Lower bounds from smaller clusters, for charges (+4, −2, −1, −1) of masses (5, 5, 1, 1) in a plane

Four point charges move in a continuous plane, with H = Σ pᵢ²/2mᵢ + Σᵢ<ⱼ qᵢqⱼ/rᵢⱼ and ħ = 1. Particles 1 to 4 have charges +4, −2, −1, −1 and masses 5, 5, 1, 1. E is the bottom of the spectrum, at zero total momentum, with identical particles symmetric in space. Labels such as 12 name groups of particles. Bound E by splitting H.

Bounds are rounded outwards (lower ones down, upper ones up). Gaps, and percentages of them, come from the printed numbers.

If H is split into pieces, E is at least the sum of their ground energies. An attraction −g/r with kinetic energy νk²/2, where the momentum k is conjugate to the separation, has the ground energy −2g²/ν. An isolated pair has ν = 1/mᵢ + 1/mⱼ:
attracting pairs | g | ν | energy alone
12 | 8 | 0.4 | −320
13, 14 | 4 | 1.2 | −80/3

Drop the repulsions (23, 24, 34) and divide each particle's kinetic energy equally among its attractions. Rounded down, the pairs get ν₁₂ = 4/15; ν₁₃ = ν₁₄ = 16/15, so E ≥ −2[64/(4/15) + 2 × 16/(16/15)] = −540.0. Better, particle 1 gives all to 12. Then ν₁₂ = 0.4; ν₁₃ = ν₁₄ = 1, and E ≥ −2[64/0.4 + 2 × 16/1] = −384.0.

At zero total momentum p₁ can be eliminated, and any combination Σcₙpₙ with cⱼ − cᵢ = 1 (and c₁ = 0) is conjugate to the separation of i and j. A semidefinite program picks
k₁₂ = p₂ + 0.457p₃ + 0.457p₄, ν₁₂ = 0.399
k₁₃ = 0.015p₂ + p₃ + 0.052p₄, ν₁₃ = 1.112
k₁₄ = 0.015p₂ + 0.052p₃ + p₄, ν₁₄ = 1.112
To three decimals, Σνk² is 0.4p₂² + 1.198p₃² + 1.198p₄² + 0.4p₂·p₃ + 0.4p₂·p₄ + 0.398p₃·p₄, and twice the kinetic energy is 0.4p₂² + 1.2p₃² + 1.2p₄² + 0.4p₂·p₃ + 0.4p₂·p₄ + 0.4p₃·p₄. Unrounded, the latter minus the former is positive semidefinite. So E ≥ −2[64/0.399 + 2 × 16/1.112] ≥ −378.4.

A triple can also keep part of a repulsion. Each takes a positive part of the kinetic form, which fixes its three ν (rounded here, with their shares of the isolated values; the rest of each is spent in triples that lack that pair). Its energy is at least inf (hφ)/φ for its Hamiltonian h and any φ > 0 (Barta). Here log φ is a polynomial of 255 terms in compactified distances, and Bernstein expansions verify the infimum. With optimized shares:
123 (and likewise 124): potential −4/r₁₂ − 2.68/r₁₃ + 2/r₂₃, with ν₁₂ = 0.2000 (50%), ν₁₃ = 0.5453 (45%), ν₂₃ = 0.5074 (42%). Its pair 12 alone would have −160.0, and the triple is above −162.92.
134: potential −1.32/r₁₃ − 1.32/r₁₄ + 1/r₃₄, with ν₁₃ = 0.6235 (52%), ν₁₄ = 0.6235 (52%), ν₃₄ = 1.0170 (51%). Its pair 13 alone would have −5.59, and the triple is above −7.16.
So E ≥ −2 × 162.92 − 7.16 ≥ −333.0.

From above, 200 correlated Gaussians give E ≤ −331.2, in ball arithmetic. Relative to that energy:
pieces | E ≥ | gap | seconds
pairs, equal shares | −540.0 | 63% | –
pairs, tuned shares | −384.0 | 16% | –
pairs, mixed momenta | −378.4 | 14% | 0.03
triples | −333.0 | 0.54% | 62
Thus −333.0 ≤ E ≤ −331.2, from the row for triples. Triples close 96% of the gap that pairs leave.

The rest is uncertified. The triples' own trial energies add up to −331.3, so up to about 94% of their gap comes from bounding them, and the rest from the splitting. With the repulsions dropped, the best triples would give about −377. In the Gaussian state the repulsion is 25.0 (23, 24) and 3.31 (34), or 60% of the pairs' gap of 47.2. Each triple's mean in that state exceeds its bound. The last column is the loss, relative to |E|, of the best splitting without that triple and its copies.
triple | mean | excess, over all copies | loss without it
123 (×2) | −162.11 | 1.62 | 12%
134 | −6.98 | 0.18 | 1.1%

The relaxations' optimal ⟨1/r⟩, beside the Gaussian state's:
pairs | coupling | pairs' optimum | triples' optimum | Gaussians
12 | −8 | 80.2 | 80 | 79.9
13, 14 | −4 | 14.4 | 6.5 | 6.44
23, 24 | +2 | dropped | 6.3 | 6.24
34 | +1 | dropped | 3.2 | 3.31